Weighted clusters for the spin-1/2 Heisenberg model on a 1/8-depleted simple cubic lattice, J = (1, 1)

Spins 1/2 sit on an infinite simple cubic lattice with 1/8 of its sites removed. Its 3D cell has seven sites (A1 to A3, B, C1 to C3), and C1(0,1,0) is C1 shifted by (0,1,0) cells. Each cell's 18 bonds form two symmetry classes:
class 1, J₁ = 1: A1–C1, A1–C1(0,1,0), A1–C2, A1–C2(1,0,0), A2–C2, A2–C2(0,0,1), A2–C3, A2–C3(0,1,0), A3–C1, A3–C1(0,0,1), A3–C3, A3–C3(1,0,0) (making a connected net)
class 2, J₂ = 1: A1–B, A1–B(0,0,−1), A2–B, A2–B(−1,0,0), A3–B, A3–B(0,−1,0) (making a connected net)
H = Σ J Sᵢ·Sⱼ counts each bond once, with ħ = 1. Bound the ground-state energy per site, e.

Bounds are rounded outwards (lower ones down, upper ones up), and a tiny safety margin can shift even round values. Gaps and percentages come from the printed numbers.

Let c₁, c₂ be the means of ⟨S·S⟩ over each class. Then e = (12/7)c₁ + (6/7)c₂. Adding angular momenta shows 4c₁ + 2c₂ ≥ −2 on a six-arm star (A1, B, C1, C2, B(0,0,−1), C1(0,1,0), C2(1,0,0)). Multiplying by 3/7 gives e ≥ −0.8572.

Any state bounds e from above. These repeat a unit along the given cell vectors, perhaps with commuting or disjoint gates on top, so that interval arithmetic can evaluate them on the infinite lattice.
optimized unit | repeated by | e ≤
seven unentangled spins | (1,0,0) (0,1,0) (0,0,1) | −0.6428
seven spins with 18 commuting gates exp(−iθSᶻSᶻ), one a bond, in local axes | (1,0,0) (0,1,0) (0,0,1) | −0.7753
one 14-site cluster | (1,0,0) (0,1,0) (0,0,2) | −0.7295
one 14-site cluster joined by two 4-site and two 3-site gates | (1,0,0) (0,1,0) (0,0,2) | −0.7760

For Anderson's cluster bound, spread one cell's total couplings, 12 for c₁ and 6 for c₂, over the matching terms in a cluster, to make an operator W. Averaged over its symmetry copies, ⟨W⟩ = 7e in the ground state, so e ≥ λ/7 for its lowest eigenvalue λ. The weights can be tuned, and other terms added with weights that cancel over equivalent places, since neither changes that average. These are six of 50 clusters tried with tuned weights, each the best trade-off of bound and simplicity in its size range, except V, picked as a weaker contrast:
I, A1 with five of its six neighbours: A1, C1, B, B(0,0,−1), C2, C2(1,0,0)
II, A1 with its six neighbours: A1, B, B(0,0,−1), C1, C2, C1(0,1,0), C2(1,0,0)
III, A1 with its six neighbours and four further sites: A1, B, B(0,0,−1), C1, C2, C1(0,1,0), C2(1,0,0), A1(1,0,0), A1(−1,0,0), A1(0,1,0), A1(0,−1,0)
IV, A1 with its six neighbours and six further sites: A1, B, B(0,0,−1), A1(0,0,1), A1(0,0,−1), C1, C2, C1(0,1,0), C2(1,0,0), A1(1,0,0), A1(−1,0,0), A1(0,1,0), A1(0,−1,0)
V, C1 with its four neighbours and eight further sites: C1, A1, A3, A1(0,−1,0), A3(0,0,−1), B, B(0,−1,0), B(0,0,−1), B(0,−1,−1), C1(0,1,0), C1(0,−1,0), C1(0,0,1), C1(0,0,−1)
VI, a class-2 bond with its ten neighbours and four further sites: A1, B, A1(0,0,1), B(0,0,−1), A2, A3, A2(1,0,0), A3(0,1,0), C1, C2, C1(0,1,0), C2(1,0,0), A2(0,0,−1), A3(0,0,−1), A2(1,0,−1), A3(0,1,−1)

The table has certified lower bounds on e, with the number of free weights in brackets. The gap is from a row's best bound to the best trial state's energy, relative to that energy's magnitude, 0.7760.
cluster | sites | bonds by class | equal weights | tuned weights | added pair terms | added four-site terms | gap | seconds
I | 6 | 3+2 | −0.9057 | −0.9057 (1) | −0.9057 (2) | −0.9057 (5) | 17% | <0.1
II | 7 | 4+2 | −0.8572 | none free | none free | none free | 10% | <0.1
III | 11 | 8+2 | −1.1304 | −0.8572 (1) | none free | none free | 10% | 0.4
IV | 13 | 8+4 | −1.1659 | −0.8569 (2) | none free | none free | 10% | 1
V | 13 | 8+8 | −0.9563 | −0.9099 (1) | −0.9059 (2) | −0.9056 (5) | 17% | 0.9
VI | 16 | 12+11 | −0.9437 | −0.8494 (6) | −0.8424 (17) | not run | 8.6% | 26
On VI, tuned weights close 56% of the gap from −0.9437 and added pair terms 4.2%. The 11 sites of III beat the 13 of V by 0.0484.

Number the sites of II from 1 to 7. Equal weights put 3 for c₁ on 1–4, 1–5, 1–6, 1–7; 3 for c₂ on 1–2, 1–3. For total Sᶻ = 1/2, 3/2, 5/2, 7/2, W's lowest levels are −6.0000, −6.0000, −6.0000, 4.5000. Interval Cholesky factorization proves W ≥ −6.0001, so e ≥ −0.8572.

The best lower bound is the table's entry for VI with added pair terms, whose certificate isn't printed. So −0.8424 ≤ e ≤ −0.7760, which is 0.1332 to 0.1996 below the unentangled state's −0.6428. Quantum Monte Carlo on 1512 sites at temperature 1/40 gives an uncertified −0.7912 ± 0.0002, 77% of the way from the lower bound to the upper.
uncertified mean | optimum of cluster VI | best trial state | difference × coefficient in e
c₁ | −0.3393 | −0.3082 | 0.0533
c₂ | −0.3041 | −0.2889 | 0.0130
The last column adds up to 0.0663, which differs from cluster VI's gap of 0.0664 owing to rounding.

Retuning cluster IV, without added terms, at other values of J₂ gives these bounds, beside its uncertified means:
J₂ | e ≥ | c₁ | c₂
0.25 | −0.6789 | −0.37 | −0.21
0.5 | −0.7291 | −0.36 | −0.26
0.75 | −0.7890 | −0.35 | −0.30
1.25 | −0.9311 | −0.32 | −0.36
1.5 | −1.0098 | −0.31 | −0.37
2 | −1.1761 | −0.29 | −0.40
Used as a trial state at another J₂, the original ground state has energy e + ((6/7)c₂)(J₂ − 1), which can't be below that row's bound. Since e ≤ −0.7760, J₂ = 2 gives c₂ ≥ (−1.1761 + 0.7760)/(6/7) ≥ −0.467 and J₂ = 0.25 gives c₂ ≤ (−0.6789 + 0.7760)/(−9/14) ≤ −0.151.